Ground-state bootstrap of a Fermi–Pasta–Ulam–Tsingou chain with fixed ends

On the whole of ℝ³, with ħ = 1, H = ½(p_x² + p_y² + p_z²) + V and
  V = −0.5[x² + (y − x)² + (z − y)² + z²] + 0.25[x⁴ + (y − x)⁴ + (z − y)⁴ + z⁴] + x².
Bound the ground energy E₀ on both sides.

Bounds, including derived ones, are rounded outwards (lower ones down, upper ones up). Widths and growth factors come from the printed numbers, and keep two significant digits.

Expanded, V = 0.5x⁴ − x³y + 1.5x²y² − xy³ + 0.5y⁴ − y³z + 1.5y²z² − yz³ + 0.5z⁴ + xy − y² + yz − z². The ground state is invariant under (x, y, z) → (−x, −y, −z). The partial derivatives of V are
  V_x = 2x³ − 3x²y + 3xy² − y³ + y
  V_y = −x³ + 3x²y − 3xy² + 2y³ − 3y²z + 3yz² − z³ + x − 2y + z
  V_z = −y³ + 3y²z − 3yz² + 2z³ + y − 2z
Stationarity, ⟨[H, O]⟩ = 0, gives
  O = xp_x: ⟨p_x²⟩ = 2⟨x⁴⟩ − 3⟨x³y⟩ + 3⟨x²y²⟩ − ⟨xy³⟩ + ⟨xy⟩
  O = yp_y: ⟨p_y²⟩ = −⟨x³y⟩ + 3⟨x²y²⟩ − 3⟨xy³⟩ + 2⟨y⁴⟩ − 3⟨y³z⟩ + 3⟨y²z²⟩ − ⟨yz³⟩ + ⟨xy⟩ − 2⟨y²⟩ + ⟨yz⟩
  O = zp_z: ⟨p_z²⟩ = −⟨y³z⟩ + 3⟨y²z²⟩ − 3⟨yz³⟩ + 2⟨z⁴⟩ + ⟨yz⟩ − 2⟨z²⟩
  O = xp_y − yp_x: −⟨x⁴⟩ + ⟨x³y⟩ − ⟨xy³⟩ − 3⟨xy²z⟩ + 3⟨xyz²⟩ − ⟨xz³⟩ + ⟨y⁴⟩ + ⟨x²⟩ − 2⟨xy⟩ + ⟨xz⟩ − ⟨y²⟩ = 0
  O = xp_z − zp_x: −2⟨x³z⟩ + 3⟨x²yz⟩ − ⟨xy³⟩ − 3⟨xyz²⟩ + 2⟨xz³⟩ + ⟨y³z⟩ + ⟨xy⟩ − 2⟨xz⟩ − ⟨yz⟩ = 0
So E₀ = ⟨ε⟩, with ε = 1.5x⁴ − 3x³y + 4.5x²y² − 3xy³ + 1.5y⁴ − 3y³z + 4.5y²z² − 3yz³ + 1.5z⁴ + 2xy − 2y² + 2yz − 2z².

Every state has ⟨O†O⟩ ≥ 0, and the ground state also has ⟨O†[H, O]⟩ ≥ 0, as O cannot lower its energy. For O = ∂_x + W, with a polynomial W, these are ⟨P⟩ ≥ 0 and ⟨N⟩ ≥ 0, where
  P = xV_x + W² − W_x, N = ½V_xx − 2WV_x + 0.5|∇W|², and likewise in the other variables.

From below:
  O = ∂_x + 1.1x − 0.2y: P₁ = 2x⁴ − 3x³y + 3x²y² − xy³ + 1.21x² + 0.56xy + 0.04y² − 1.1
  O = ∂_y − 0.2x + 0.7y − 0.2z: P₂ = −x³y + 3x²y² − 3xy³ + 2y⁴ − 3y³z + 3y²z² − yz³ + 0.04x² + 0.72xy + 0.08xz − 1.51y² + 0.72yz + 0.04z² − 0.7
  O = ∂_z − 0.2y + 0.6z: P₃ = −y³z + 3y²z² − 3yz³ + 2z⁴ + 0.04y² + 0.76yz − 1.64z² − 0.6
  ε − 0.5P₁ − 0.5P₂ − 0.5P₃ = 0.5x⁴ − x³y + 1.5x²y² − xy³ + 0.5y⁴ − y³z + 1.5y²z² − yz³ + 0.5z⁴ − 0.625x² + 1.36xy − 0.04xz − 1.285y² + 1.26yz − 1.2z² + 1.2
This equals 0.1 + vᵀGv, where the positive pivots of G's Gaussian elimination show that it is a sum of squares:
  v = (z², yz, y², xz, xy, x², 1), G = [0.5, −0.5, 0.335, 0, −0.124, −0.046, −0.6; −0.5, 0.83, −0.5, 0.124, 0.056, 0.04, 0.63; 0.335, −0.5, 0.5, −0.056, −0.5, 0.187, −0.6425; 0, 0.124, −0.056, 0.092, −0.04, 0, −0.02; −0.124, 0.056, −0.5, −0.04, 1.126, −0.5, 0.68; −0.046, 0.04, 0.187, 0, −0.5, 0.5, −0.3125; −0.6, 0.63, −0.6425, −0.02, 0.68, −0.3125, 1.1], pivots ≈ 0.50, 0.33, 0.19, 0.045, 0.028, 0.25, 0.045
Hence E₀ ≥ 0.1.

From above:
  O = ∂_x + 2.7x: N₄ = −10.8x⁴ + 16.2x³y − 16.2x²y² + 5.4xy³ + 3x² − 8.4xy + 1.5y² + 3.645
  O = ∂_y + 2.7y − 0.1z: N₅ = 5.4x³y − 0.2x³z − 16.2x²y² + 0.6x²yz + 16.2xy³ − 0.6xy²z − 10.8y⁴ + 16.6y³z − 16.8y²z² + 6yz³ − 0.2z⁴ + 1.5x² − 8.4xy + 0.2xz + 13.8y² − 8.8yz + 1.7z² + 2.65
  O = ∂_z − 0.1y + 2.6z: N₆ = −0.2y⁴ + 5.8y³z − 16.2y²z² + 16yz³ − 10.4z⁴ + 1.7y² − 8.6yz + 13.4z² + 2.385
  −ε − 0.17N₄ − 0.17N₅ − 0.15N₆ = 0.336x⁴ − 0.672x³y + 0.034x³z + 1.008x²y² − 0.102x²yz − 0.672xy³ + 0.102xy²z + 0.366y⁴ − 0.692y³z + 0.786y²z² − 0.42yz³ + 0.094z⁴ − 0.765x² + 0.856xy − 0.034xz − 0.856y² + 0.786yz − 0.299z² − 1.4279
This equals −2.17 + vᵀGv:
  v = (z², yz, y², xz, xy, x², 1), G = [0.094, −0.21, 0.125, 0, −0.0003, −0.0046, −0.1495; −0.21, 0.536, −0.346, 0.0003, 0.048, −0.037, 0.393; 0.125, −0.346, 0.366, 0.003, −0.336, 0.171, −0.428; 0, 0.0003, 0.003, 0.0092, −0.014, 0.017, −0.017; −0.0003, 0.048, −0.336, −0.014, 0.666, −0.336, 0.428; −0.0046, −0.037, 0.171, 0.017, −0.336, 0.336, −0.3825; −0.1495, 0.393, −0.428, −0.017, 0.428, −0.3825, 0.7421], pivots ≈ 0.094, 0.067, 0.13, 0.0091, 0.0025, 0.11, 0.037
Hence E₀ ≤ 2.17.

Give weight 1 to x, y and z and weight 2 to each momentum. Both conditions, for all O up to a total weight, and stationarity, for products of two such O, form a semidefinite program in the moments. Its least and greatest ⟨H⟩ bound E₀, and its duals are checked exactly. The width between the bounds is relative to the zero-point energy, E₀ − min V ≈ 1.64.

constraints | free moments | lower | upper | width | seconds
⟨V⟩ with position moments only | 21 | −0.5647 | none | — | 0.02
weight 2, without ⟨O†[H, O]⟩ ≥ 0 | 18 | 0.19 | none | — | 0.03
weight 2 (13 operators) | 18 | 0.19 | 1.86 | 1.0 | 0.04
weight 3 (32 operators) | 52 | 1.056 | 1.25 | 0.12 | 0.2
weight 4 (71 operators) | 109 | 1.07208 | 1.0782 | 0.0037 | 3
weight 5 (140 operators) | 225 | 1.0722595 | 1.072291 | 1.9×10⁻⁵ | 36

Trial states give E₀ ≤ 1.23 (Hartree product) and E₀ ≤ 1.0722611 (24 oscillator states a variable). The bootstrap's upper bound passes the first at weight 4.

With constraints left out at weight 4, each bound's distance from the opposite end of the best interval, [1.0722595, 1.0722611], grows by the factor in brackets:

restriction | lower | upper
momenta appear in no product | 1.046 (×150) | 1.75 (×110)
no O above weight 2 mixes variables | 0.81 (×1400) | 1.52 (×75)
⟨O†O⟩ only without momenta | 0.62 (×2500) | 1.36 (×48)
no O of weight 4 acts on x | 1.0698 (×14) | 1.121 (×8.2)
no O of weight 4 acts on z | 1.0643 (×44) | 1.169 (×16)

The same constraints bound other means. The further columns are uncertified.

mean of | certified at weight 4 | a loose optimum at weight 2, without ⟨O†[H, O]⟩ ≥ 0 | Hartree product state
x² | [0.3281, 0.3293] | 0.4621 | 0.30
y² | [0.5180, 0.5261] | 0.87 | 0.35
z² | [0.5609, 0.5705] | 0.99 | 0.45
xy | [0.0878, 0.0902] | 0.13 | 0 within 10⁻⁴
yz | [0.1848, 0.1927] | 0.34 | 0 within 10⁻⁴
xz | [0.0422, 0.0449] | 0.078 | 0 within 10⁻⁴
x⁴ | [0.3053, 0.3071] | 0.2166 | 0.26
p_x² | [0.8173, 0.8193] | 0.56 | 0.83

The loose optimum has ⟨x⁴⟩/⟨x²⟩² = 1.01, while the true ratio is in [2.815, 2.853]. O = 0.3x + 0.94y + z − 0.03x²y has zero mean, ⟨O[H, O]⟩ ≤ 0.9765 and ⟨O²⟩ ≥ 1.4603, so E₁ − E₀ ≤ 0.669 (diagonalization gives 0.652). The variance of y is at least 0.518, so the dipole sum rule makes its polarizability at least 4 × 0.518² ≥ 1.073.